Ising model on the square lattice, with J₁, J₂, J₃ and J₅

The infinite square lattice consists of the integer points (x, y), with metric R² = x² + y². Each site has a spin σ = ±1, and H = Σ J σᵢσⱼ, counting each pair once, with couplings labelled by symmetry class.

class | R² | example | pairs per site
1 | 1 | (0,0) to (1,0) | 2
2 | 2 | (0,0) to (1,1) | 2
3 | 4 | (0,0) to (2,0) | 2
5 | 8 | (0,0) to (2,2) | 2

Bound the ground-state energy per site, E₀, for (J₁, J₂, J₃, J₅) = (−12, −6, 9, 1), (10, −10, 9, 3), (−5, 1, 1, 1), (−10, 5, 2, −1), (10, 5, 2, −1), (2, 1, 1, 1), (−5, 4, 5, −1) and (−6, 4, −4, 1).

With spatial averages C = ⟨σᵢσⱼ⟩, the energy per site is E = 2J₁C₁ + 2J₂C₂ + 2J₃C₃ + 2J₅C₅. An inequality that holds in every state of a small cluster can be averaged over all the cluster's symmetry images. That makes it a linear constraint on these moments in any configuration, periodic or not. Below, a, b, c, … are the values on a cluster's sites, in order, and brackets give the classes of their pairs. Each step adds a constraint that the last optimum violates, and minimizes E again. The steps were picked from a wider search, with the final certificate known.

For (−12, −6, 9, 1), E = −24C₁ − 12C₂ + 18C₃ + 2C₅. Term by term, E ≥ −56 at the moments (C₁, C₂, C₃, C₅) = (1, 1, −1, −1).
On the straight row a (0,0), b (1,0), c (2,0) [ab, bc in class 1; ac in 3], ⟨(a−b+c)²⟩ = 3 − 4C₁ + 2C₃ ≥ 1, as the sum is odd, so L₁ = 1 − 2C₁ + C₃ ≥ 0. It was −2 at the last optimum; now linear programming gives E ≥ −32 at (0, 1, −1, −1).
On the right triangle a (0,0), b (2,0), c (1,1) [ac, bc in 2; ab in 3], (a+b−c)² ≥ 1 gives L₂ = 1 − 2C₂ + C₃ ≥ 0. It was −2; now E ≥ −20 at (1, 1, 1, −1).
On (0,0), (1,1), (2,2) [ab, bc in 2; ac in 5], (a−b+c)² ≥ 1 gives L₃ = 1 − 2C₂ + C₅ ≥ 0. It was −2, but (0, 0, −1, −1) still reaches −20.
On (0,0), (2,0), (0,2) [ab, ac in 3; bc in 5], (a+b+c)² ≥ 1 gives L₄ = 1 + 2C₃ + C₅ ≥ 0. It was −2; now E ≥ −56/3 at (1/3, 1/3, −1/3, −1/3).
On the centred square a (0,0), b (2,0), c (1,1), d (0,2), e (2,2) [ac, bc, cd, ce in 2; ab, ad, be, de in 3; ae, bd in 5], ⟨(a+b−c+d+e)²⟩ = 5 − 8C₂ + 8C₃ + 4C₅ ≥ 1, so L₅ = 1 − 2C₂ + 2C₃ + C₅ ≥ 0. It was −2/3; now E ≥ −18 at (1/2, 1/2, 0, 0).
The certificate is E + 18 = 12L₁ + 4L₂ + L₃ + L₅, in which no term is negative. From above, a search of periodic cells suggests σ = −1 only where x − y ≡ 0, 1, 2, 3 mod 8 (8-site cell). Per cell 4 of 16, 4 of 16, 8 of 16 and 8 of 16 pairs are antiparallel, which matches the optimum, so E₀ = −18.
Relative to the ordering energy (a uniformly random configuration’s energy minus this one’s), 18, the gap went 211%, 78%, 11%, 11%, 3.7%, 0, and dropping one constraint reopens it to 122% (L₁), 22% (L₂), 11% (L₃) or 3.7% (L₅). For general couplings the multipliers are −J₁ on L₁, −J₂ − 2J₅ on L₂, (2J₅ − J₁ − J₂ − 2J₃)/2 on L₃ and (J₁ + J₂ + 2J₃ + 2J₅)/2 on L₅. Varying J₂ alone, the proof holds for −8 ≤ J₂ ≤ −4. Below −8 the structure is beaten by σ = +1 everywhere, with moments (1, 1, 1, 1). Above −4 it is beaten by σ = −1 only where x − y ≡ 0, 1 mod 4 (4-site cell), with moments (0, 0, −1, 1).

For (10, −10, 9, 3), E = 20C₁ − 20C₂ + 18C₃ + 6C₅. With L₁ to L₅, E ≥ −32 at (−1, 0, −1, 1).
On the sites of L₁, (a+b+c)² ≥ 1 gives L₆ = 1 + 2C₁ + C₃ ≥ 0. It was −2; now E ≥ −20 at (−1/2, 1/2, 0, 0).
The certificate is E + 20 = 4L₂ + 4L₃ + 2L₅ + 10L₆. Take σ = −1 only where x − y ≡ 0, 1, 3, 6 mod 8 (8-site cell). Per cell 12 of 16, 4 of 16, 8 of 16 and 8 of 16 pairs are antiparallel, which matches the optimum, so E₀ = −20.
Relative to the ordering energy, 20, the gap went 60%, 0, and dropping one constraint reopens it to 20% (L₂), 40% (L₃), 6.7% (L₅) or 60% (L₆). The simpler choice of σ = −1 only where 2x + y ≡ 0, 1 mod 4 (4-site cell) has moments (−1/2, 0, 0, −1), so the certificate's nonzero term is L₂ = 1, and it lies 4·1 = 4 above the lower bound.

For (−5, 1, 1, 1), E = −10C₁ + 2C₂ + 2C₃ + 2C₅. With L₁ to L₆, E ≥ −12 at (1, −1, 1, −1).
On (0,0), (1,0), (0,1) [ab, ac in 1; bc in 2], (b+c−a)² ≥ 1 gives L₇ = 1 − 2C₁ + C₂ ≥ 0. It was −2; now E ≥ −7 at (1/2, 0, 0, −1).
The certificate is E + 7 = 2L₁ + (1/2)L₃ + 3L₇ + (3/2)(1 + C₅). Take σ = −1 only where y ≡ 0, 1 mod 4 (4-site cell). Per cell 2 of 8, 4 of 8, 4 of 8 and 8 of 8 pairs are antiparallel, which matches the optimum, so E₀ = −7.
Relative to the ordering energy, 7, the gap went 71%, 0, and dropping one constraint reopens it to 14% (L₃) or 71% (L₇). Dropping just L₁ costs nothing. As C₁ = 1/2 − (1/4)L₃ − (1/2)L₇ + (1/4)(1 + C₅), any configuration within ε of E₀ has 1/2 − (1/2)ε ≤ C₁ ≤ 1/2 + (1/6)ε.

For (−10, 5, 2, −1), E = −20C₁ + 10C₂ + 4C₃ − 2C₅. With L₁ to L₇, E ≥ −16 at (0, −1, −1, 1).
On the sites of L₂, (a+b+c)² ≥ 1 gives L₈ = 1 + 2C₂ + C₃ ≥ 0. It was −2; now E ≥ −40/3 at (1/3, −1/3, −1/3, 1).
On the centred square a (0,−1), b (−1,0), c (0,0), d (1,0), e (0,1) [ac, bc, cd, ce in 1; ab, ad, be, de in 2; ae, bd in 3], ⟨(a+b−c+d+e)²⟩ = 5 − 8C₁ + 8C₂ + 4C₃ ≥ 1, so L₉ = 1 − 2C₁ + 2C₂ + C₃ ≥ 0. It was −2/3; now E ≥ −12 at (1/2, 0, 0, 1).
On a (0,−1), b (0,0), c (1,0), d (2,0), e (1,1), f (2,1) [ab, bc, cd, ce, df, ef in 1; ac, be, cf, de in 2; bd in 3; ad, ae, bf in a further class 4, with R² = 5; af in 5], ⟨(a+b−c+d+e−2f)²⟩ = 9 − 12C₁ + 6C₂ + 2C₃ − 4C₅ ≥ 1, so L₁₀ = 4 − 6C₁ + 3C₂ + C₃ − 2C₅ ≥ 0. It was −1; now E ≥ −11 at (1/2, 0, 0, 1/2).
On a (0,0), b (1,0), c (0,1), d (1,1), e (2,1), f (1,2), g (2,2), add these lines, whose means follow the arrows:
  −(ab + ac + eg + fg) − 2(bd + cd + de + df) → −12C₁
  ad + bc + be + cf + dg + ef → 6C₂
  bf + ce → 2C₃
  −ag → −C₅
Over 2⁷ states the least sum is −5, so L₁₁ = 5 − 12C₁ + 6C₂ + 2C₃ − C₅ ≥ 0. It was −3/2; now E ≥ −9 at (1/4, 0, −1/2, 1).
On a (0,0), b (1,0), c (2,0), d (0,1), e (1,1), f (2,1), g (0,2), k (1,2), add:
  −2(ab + ad) − 3(bc + cf + dg + gk) − 4(be + de + ef + ek) → −32C₁
  4(bf + dk) + 2(ae + bd + fk) + ce + eg → 16C₂
  2(bk + df) + ac + ag → 6C₃
  −4cg → −4C₅
  bg + cd + ck + fg − 2(af + ak) → 0, in class 4
Over 2⁸ states the least sum is −14, so L₁₂ = 7 − 16C₁ + 8C₂ + 3C₃ − 2C₅ ≥ 0. It was −1/2; now E ≥ −26/3 at (1/3, 0, −1/3, 1/3).
The certificate is E + 26/3 = (1/3)L₁ + (1/3)L₉ + (2/3)L₁₁ + (2/3)L₁₂. Take σ = −1 only where 5x − y ≡ 0, 1, 2, 5, 6, 7 mod 12 (12-site cell). Per cell 8 of 24, 12 of 24, 16 of 24 and 8 of 24 pairs are antiparallel, which matches the optimum, so E₀ = −26/3.
Relative to the ordering energy, 26/3, the gap went 85%, 54%, 38%, 27%, 3.8%, 0, and dropping one constraint reopens it to 0.96% (L₁), 1.5% (L₉), 3.8% (L₁₁) or 3.8% (L₁₂). For general couplings the multipliers are (4J₃ + 2J₅ − J₁ − 3J₂)/3 on L₁, (2J₁ + 3J₂ + 4J₃ + 2J₅)/3 on L₉, (10J₅ − 2J₁ − 4J₃)/3 on L₁₁ and (J₁ + 2J₃ − 8J₅)/3 on L₁₂. Varying J₂ alone, the proof holds for 14/3 ≤ J₂ ≤ 16/3. Below 14/3 the structure is beaten by σ = +1 everywhere, with moments (1, 1, 1, 1). Above 16/3 it is beaten by σ = −1 only where y ≡ 0 mod 2 (2-site cell), with moments (0, −1, 1, 1).

For (10, 5, 2, −1), E = 20C₁ + 10C₂ + 4C₃ − 2C₅. With L₁ to L₁₂, E ≥ −28 at (−1, −1, 1, 1).
On the sites of L₇, (a+b+c)² ≥ 1 gives L₁₃ = 1 + 2C₁ + C₂ ≥ 0. It was −2; now E ≥ −40/3 at (−1/3, −1/3, −1/3, 1).
On the sites of L₉, ⟨(a+b+c+d+e)²⟩ = 5 + 8C₁ + 8C₂ + 4C₃ ≥ 1, so L₁₄ = 1 + 2C₁ + 2C₂ + C₃ ≥ 0. It was −2/3; now E ≥ −12 at (−1/2, 0, 0, 1).
On the sites of L₁₀, ⟨(b+c+d+e+2f−a)²⟩ = 9 + 12C₁ + 6C₂ + 2C₃ − 4C₅ ≥ 1, so L₁₅ = 4 + 6C₁ + 3C₂ + C₃ − 2C₅ ≥ 0. It was −1; now E ≥ −11 at (−1/2, 0, 0, 1/2).
On the sites of L₁₁, add:
  2(bd + cd + de + df) + ab + ac + eg + fg → 12C₁
  ad + bc + be + cf + dg + ef → 6C₂
  bf + ce → 2C₃
  −ag → −C₅
Over 2⁷ states the least sum is −5, so L₁₆ = 5 + 12C₁ + 6C₂ + 2C₃ − C₅ ≥ 0. It was −3/2; now E ≥ −9 at (−1/4, 0, −1/2, 1).
On the sites of L₁₂, add:
  4(be + de + ef + ek) + 3(bc + cf + dg + gk) + 2(ab + ad) → 32C₁
  4(bf + dk) + 2(ae + bd + fk) + ce + eg → 16C₂
  2(bk + df) + ac + ag → 6C₃
  −4cg → −4C₅
  2(af + ak) − (bg + cd + ck + fg) → 0, in class 4
Over 2⁸ states the least sum is −14, so L₁₇ = 7 + 16C₁ + 8C₂ + 3C₃ − 2C₅ ≥ 0. It was −1/2; now E ≥ −26/3 at (−1/3, 0, −1/3, 1/3).
The certificate is E + 26/3 = (1/3)L₆ + (1/3)L₁₄ + (2/3)L₁₆ + (2/3)L₁₇. Take σ = −1 only where 2x − y ≡ 0, 1, 4 mod 6 (6-site cell). Per cell 8 of 12, 6 of 12, 8 of 12 and 4 of 12 pairs are antiparallel, which matches the optimum, so E₀ = −26/3.
Relative to the ordering energy, 26/3, the gap went 223%, 54%, 38%, 27%, 3.8%, 0, and dropping one constraint reopens it to 0.96% (L₆), 1.5% (L₁₄), 3.8% (L₁₆) or 3.8% (L₁₇). As C₁ = −1/3 + (1/6)L₆ − (1/3)L₁₄ + (1/3)L₁₆ − (1/6)L₁₇, any configuration within ε of E₀ has −1/3 − ε ≤ C₁ ≤ −1/3 + (1/2)ε.

For (2, 1, 1, 1), E = 4C₁ + 2C₂ + 2C₃ + 2C₅. With L₁ to L₁₇, E ≥ −4 at (−1/2, 0, 0, −1).
The certificate is E + 4 = L₃ + 2L₁₄ + (1 + C₅). Take σ = −1 only where 2x + y ≡ 0, 1 mod 4 (4-site cell). Per cell 6 of 8, 4 of 8, 4 of 8 and 8 of 8 pairs are antiparallel, which matches the optimum, so E₀ = −4.
For general couplings the multipliers are (J₁ − 2J₂ + 2J₃)/2 on L₃, J₁ − 2J₃ on L₁₃, 2J₃ on L₁₄ and (2J₂ + 4J₅ − J₁ − 2J₃)/2 on (1 + C₅). Varying J₃ alone, the proof holds for 0 ≤ J₃ ≤ 1.

For (−5, 4, 5, −1), E = −10C₁ + 8C₂ + 10C₃ − 2C₅. With L₁ to L₁₇, E ≥ −12 at (0, 0, −1, 1).
The certificate is E + 12 = L₁ + 4L₉ + 5(1 + C₃) + 2(1 − C₅). Take σ = −1 only where x − y ≡ 0, 1 mod 4 (4-site cell). Per cell 4 of 8, 4 of 8, 8 of 8 and 0 of 8 pairs are antiparallel, which matches the optimum, so E₀ = −12.
The simpler choice of σ = −1 only where y ≡ 0 mod 2 (2-site cell) has moments (0, −1, 1, 1), so the certificate's nonzero terms are L₁ = 2 and 1 + C₃ = 2, and it lies 2 + 5·2 = 12 above the lower bound.

For (−6, 4, −4, 1), E = −12C₁ + 8C₂ − 8C₃ + 2C₅. With L₁ to L₁₇, E ≥ −18 at (0, −1, 1, −1).
On the sites of L₄, (b+c−a)² ≥ 1 gives L₁₈ = 1 − 2C₃ + C₅ ≥ 0. It was −2; now E ≥ −14 at (0, −1, 1, 1).
The certificate is E + 14 = 6L₇ + 2L₁₈ + 2(1 + C₂) + 4(1 − C₃). Take σ = −1 only where y ≡ 0 mod 2 (2-site cell). Per cell 2 of 4, 4 of 4, 0 of 4 and 0 of 4 pairs are antiparallel, which matches the optimum, so E₀ = −14.
Relative to the ordering energy, 14, the gap went 29%, 0, and dropping one constraint reopens it to 29% (L₁₈). Dropping just L₇ costs nothing. The simpler choice of σ = +1 everywhere has moments (1, 1, 1, 1), so the certificate's nonzero term is 1 + C₂ = 2, and it lies 2·2 = 4 above the lower bound.

The searches whose results were kept took 0.6 s.